A ground-state bootstrap for a spin-½ chain with XIZ, XZX and XX terms

Each site n ∈ ℤ has a spin ½, with Pauli matrices Xₙ, Yₙ, Zₙ, and

H = Σₙ [−XₙZₙ₊₂ + 1.5 XₙZₙ₊₁Xₙ₊₂ − 0.5 XₙXₙ₊₁].

Without a trial state, bound ⟨Xₙ⟩ and the energy per site, e, in every translation-invariant ground state.

Bounds are rounded outwards (lower ones down, upper ones up). Widths and percentages come from the printed bounds.

A ground state is stationary and no local operator A can lower its energy, so ⟨[H, A]⟩ = 0 and ⟨A†[H, A]⟩ ≥ 0. Here

[H, Xₙ] = 2i(−Xₙ₋₂Yₙ + 1.5Xₙ₋₁YₙXₙ₊₁),
[H, Yₙ] = 2i(−0.5Xₙ₋₁Zₙ − 0.5ZₙXₙ₊₁ + Xₙ₋₂Xₙ − ZₙZₙ₊₂ + 1.5Xₙ₋₂Zₙ₋₁Zₙ − 1.5Xₙ₋₁XₙXₙ₊₁ + 1.5ZₙZₙ₊₁Xₙ₊₂),
[H, Zₙ] = 2i(0.5Xₙ₋₁Yₙ + 0.5YₙXₙ₊₁ + YₙZₙ₊₂ − 1.5Xₙ₋₂Zₙ₋₁Yₙ − 1.5YₙZₙ₊₁Xₙ₊₂).

A semidefinite program over locally translation-invariant density matrices on four spins gives only ⟨Xₙ⟩ ≥ −1. Each line adds one equation, or the real part of one inequality, rescaled and with its strings translated to the origin. It was picked for its gain and brevity, from up to 12 violated ones tried at that step. Its value at the previous optimum and the program's new bound follow. Any last steps that gained almost nothing are left out.
- A = Y₁X₂: ⟨Z₁ + 3X₁X₂ + 2X₁Y₂Y₃ + X₁Z₂X₃ + 2Z₁X₂Z₃ − 2X₁X₃X₄ − 3X₁Z₂Z₃X₄⟩ = 0 (was 5.00), and now ⟨Xₙ⟩ ≥ −0.800.
- A = Y₁: ⟨X₁Z₂ + Z₁X₂ − 2X₁X₃ + 2Z₁Z₃ + 3X₁X₂X₃ − 3X₁Z₂Z₃ − 3Z₁Z₂X₃⟩ = 0 (was 0.25), and now ⟨Xₙ⟩ ≥ −0.799.
- A = Y₁Z₂: ⟨3Z₁X₃ − X₁Z₂Z₃ + Y₁Y₂X₃ − 2Z₁Z₂Z₃ + 2Y₁Y₂Z₄ + 2X₁X₃Z₄ + 3X₁Z₂Z₃Z₄ − 3Y₁Y₂Z₃X₄⟩ = 0 (was −0.38), and now ⟨Xₙ⟩ ≥ −0.793.

Starting afresh from ⟨Xₙ⟩ ≤ 1:
- A = Z₁ + Z₂ + Z₁Z₂: ⟨3X₁X₂ − Y₁Y₂ − 6X₁X₃ + 4X₁Z₃ + X₁X₂Z₃ − 12X₁Z₂X₃ + 2X₁Z₂Z₃ + Z₁X₂X₃ + 2Z₁X₂Z₄ − 3X₁Z₂X₃Z₄ − 3Z₁X₂Z₃X₄⟩ ≥ 0 (was −3.00), and now ⟨Xₙ⟩ ≤ 0.929.
- A = Z₁ + Z₂ − 2Y₁Y₂: ⟨2Z₁ + Y₁Y₂ − 18X₁Z₃ + 2X₁X₂X₃ − 2X₁Y₂Y₃ + 16X₁Z₂X₃ − 2Z₁X₂Z₃ − 2X₁Z₂Z₄ + 2X₁X₃X₄ − 2X₁Y₃Y₄ + 6X₁Z₂Z₃X₄⟩ ≤ 0 (was 6.77), and now ⟨Xₙ⟩ ≤ 0.921.
- A = Y₁X₂: ⟨Z₁ + 3X₁X₂ + 2X₁Y₂Y₃ + X₁Z₂X₃ + 2Z₁X₂Z₃ − 2X₁X₃X₄ − 3X₁Z₂Z₃X₄⟩ = 0 (was 1.16), and now ⟨Xₙ⟩ ≤ 0.852.
- A = Y₁: ⟨X₁Z₂ + Z₁X₂ − 2X₁X₃ + 2Z₁Z₃ + 3X₁X₂X₃ − 3X₁Z₂Z₃ − 3Z₁Z₂X₃⟩ = 0 (was −0.35), and now ⟨Xₙ⟩ ≤ 0.846.

Starting afresh from e ≤ 1.727:
- A = 3Y₂ + iX₁Z₂: ⟨10X₁X₂ − 3X₁X₃ + 20X₁Z₃ − 6X₁Z₄ − 42X₁Z₂X₃ + 9X₁Z₃X₄⟩ ≥ 3 (was −46.84), and now e ≤ 0.327.
- A = Y₂ − 2iX₁Z₂: ⟨10X₁X₂ + 4X₁X₃ + 20X₁Z₃ + 8X₁Z₄ − 21X₁Z₂X₃ − 12X₁Z₃X₄⟩ ≥ −4 (was −18.69), and now e ≤ 0.076.
- A = Y₁Y₂ + 2Z₁X₂: ⟨9X₁X₂ + 4Z₁Z₂ + 14X₁Z₃ − 9X₁Z₂X₃ − 6X₁Z₂Z₄⟩ ≥ 0 (was −7.84), and now e ≤ 0.048.

The state may be averaged over complex conjugation and over the Pauli strings that commute with H, which settles many equations. With the remaining ones that fit the window (for single strings A within it), and the inequalities of all A on k adjacent spins, the bounds are as follows. Widths are those of e, relative to the estimate |e| ≈ 1.66374 from the trial state below.

spins | k | equations | ⟨Xₙ⟩ | e | width / |e| | time
3 | 1 | 1 | −0.836 to 0.963 | −1.866 to 0.239 | 127% | 0.05 s
4 | 2 | 5 | −0.790 to 0.747 | −1.726 to −0.151 | 95% | 0.09 s
5 | 3 | 22 | −0.612 to 0.308 | −1.6740 to −1.097 | 35% | 2 s
6 | 3 | 92 | −0.538 to 0.221 | −1.671 to −1.172 | 30% | 22 s

A matrix-product state of bond dimension 32 has ⟨Xₙ⟩ = −0.2600 and proves e ≤ −1.66374. On five spins:

conditions | ⟨Xₙ⟩
equations only | −0.736 to 0.924
equations, k = 1 | −0.736 to 0.876
equations, k = 2 | −0.726 to 0.680
equations, k = 3 | −0.612 to 0.308
e ≤ −1.66374 only | −0.473 to −0.026
equations, k = 3, e ≤ −1.66374 | −0.396 to −0.114

The interval from commutators, of width 0.920, is 2.1 times wider than the one from the trial energy, of width 0.447. On five spins positivity alone gives e ≥ −1.6751, and commutators raise that to −1.6740, closing about 10% of its gap to −1.66374. Without a trial state, the best bounds are −0.538 ≤ ⟨Xₙ⟩ ≤ 0.221 and −1.671 ≤ e ≤ −1.172. They come from the first table's row for six spins. The programs' certificates are not printed.